Temple's bound with a proved gap for a 12-site piece of the triangular lattice in the Hubbard model

The sites, with one orbital each, lie on a triangular grid:

 1
   2   3   4   5
 6   7       8   9
      10  11
        12

The 17 nearest-neighbour bonds are 1–2–3–4–5, 6–7, 8–9, 10–11–12, 2–6, 2–7, 3–7, 4–8, 5–8, 5–9, 7–10, 8–11 and 10–12. The Hamiltonian is H = −t Σ hᵢⱼ + U Σ nᵢ↑nᵢ↓, where hᵢⱼ = Σσ (c†ᵢσ cⱼσ + h.c.) hops along a bond. Here t = 1 and U = 6, so energies are in units of t.

With five electrons and total spin 1/2, this finite lattice model has 8,580 multiplets, with energies E₀ ≤ E₁ ≤ …. We bound E₀ from both sides, using only products of the Hamiltonian with vectors.

Bounds are rounded outwards: lower ones (including Temple's ρ) down, and upper ones (the mean energies) up. Differences and percentages come from the printed numbers.

Temple's inequality says that a state with mean energy m and variance σ² gives E₀ ≥ m − σ²/(ρ − m), provided that m < ρ ≤ E₁. It follows from ⟨(H − E₀)(H − ρ)⟩ ≥ 0. A Ritz value for E₁ is an upper bound, so it can't serve as ρ. But the repulsion is positive, so no level Eⱼ falls as U grows, and at U = 0 all are known. The one-electron levels are −3.0753, −2.5732, −1.9774, −0.5839, −0.3416, 0.2774, 0.5431, 0.7146, 1.3738, 1.6626, 1.7663 and 2.2136. Listing their occupations from the lowest up, the free doublets begin:

level | occupations | energy
E₀ | 221 | −13.2744
E₁ | 212 | −12.6786
E₂ | 122 | −12.1765
E₃ | 2201 | −11.8809
E₄ | 22001 | −11.6386
E₅–E₆ | 2111 | −11.2851
E₇–E₈ | 21101 | −11.0428

The free E₁ gives ρ = −12.679, but at U = 6 the best trial state has m = −11.433386, which is above it. So start from E₇ ≥ −11.043 and raise U in steps, with the start and the steps planned from the numerical low spectrum up to the final U. Eⱼ ≥ x means that at most j levels lie below x, so finding i of them in a window under x leaves at most j − i below the window, there and at all larger U. Residuals verify each value to 10⁻⁴ (0.2 s in all, without the planning).

U | known | eigenvalues found below that | conclusion
0.45 | E₇ ≥ −11.043 | −11.0659, −11.0956 | E₅ ≥ −11.096
1.1 | E₅ ≥ −11.096 | −11.1006 | E₄ ≥ −11.101
1.6 | E₄ ≥ −11.101 | −11.1180 | E₃ ≥ −11.119
2.4 | E₃ ≥ −11.119 | −11.1257 | E₂ ≥ −11.126
4 | E₂ ≥ −11.126 | −11.1450 | E₁ ≥ −11.146

So ρ = −11.146 is valid at U = 6, whereas such a chain from E₄ or E₅ is estimated to end near −11.68 or −11.36. The trial states are Lanczos vectors grown from the free ground doublet, which has Σ⟨nᵢ↑nᵢ↓⟩ = 0.00170 + 0.09125 + 0.03327 + 0.03731 + 0.06922 + 0.02298 + 0.08655 + 0.10253 + 0.02542 + 0.02615 + 0.03115 + 0.00897 = 0.53650, and so m ≈ −13.2744 + 6×0.53650. The tridiagonal matrix begins with −10.05, −0.03, 7.39, −1.49, 2.87 on its diagonal and 3.73, 4.16, 6.70, 4.42 beside it. Lehmann's bound is Temple's for the vector of the same Krylov space that makes it highest. Widths are shares of the 1.38 that m gains in all.

Lanczos steps | m ≥ E₀ | σ² | ρ − m | Temple | width | Lehmann | width
0 | −10.055 | 13.9 | −1.091 | no bound | – | no bound | –
1 | −11.287 | 1.70 | 0.141 | −23.4 | 878% | −22.8 | 834%
2 | −11.384 | 0.248 | 0.238 | −12.43 | 76% | −12.29 | 66%
3 | −11.418 | 0.0879 | 0.272 | −11.75 | 24% | −11.65 | 17%
4 | −11.425 | 0.0302 | 0.279 | −11.54 | 8.3% | −11.498 | 5.3%
6 | −11.431 | 0.0109 | 0.285 | −11.470 | 2.8% | −11.449 | 1.3%
8 | −11.4328 | 0.00315 | 0.2868 | −11.444 | 0.81% | −11.4376 | 0.35%
10 | −11.43325 | 0.000649 | 0.28725 | −11.4356 | 0.17% | −11.4344 | 0.083%
12 | −11.4333557 | 0.0001335 | 0.2873557 | −11.43383 | 0.034% | −11.43360 | 0.018%
15 | −11.4333805 | 0.0000203 | 0.2873805 | −11.433452 | 0.0052% | −11.433413 | 0.0024%
20 | −11.433386 | 0.0000018 | 0.287386 | −11.433393 | 0.00051% | −11.433389 | 0.00022%

Taking E₀ ≈ −11.433386, after three steps the upper bound is off by 0.015 and Temple's by 0.32. The inequality allows the admixed states to sit at ρ, 0.287 above E₀, while their typical excitation energy σ²/(m − E₀) is 0.0879/0.015 ≈ 5.9. The numerical E₁ ≈ −10.745 in place of ρ would narrow Temple's last bracket by a factor of 2.40. Temple's last bound is −11.433393, and Lehmann's best gives −11.433389 ≤ E₀ ≤ −11.433386. This doublet is nondegenerate, with the next at least 0.287386 higher.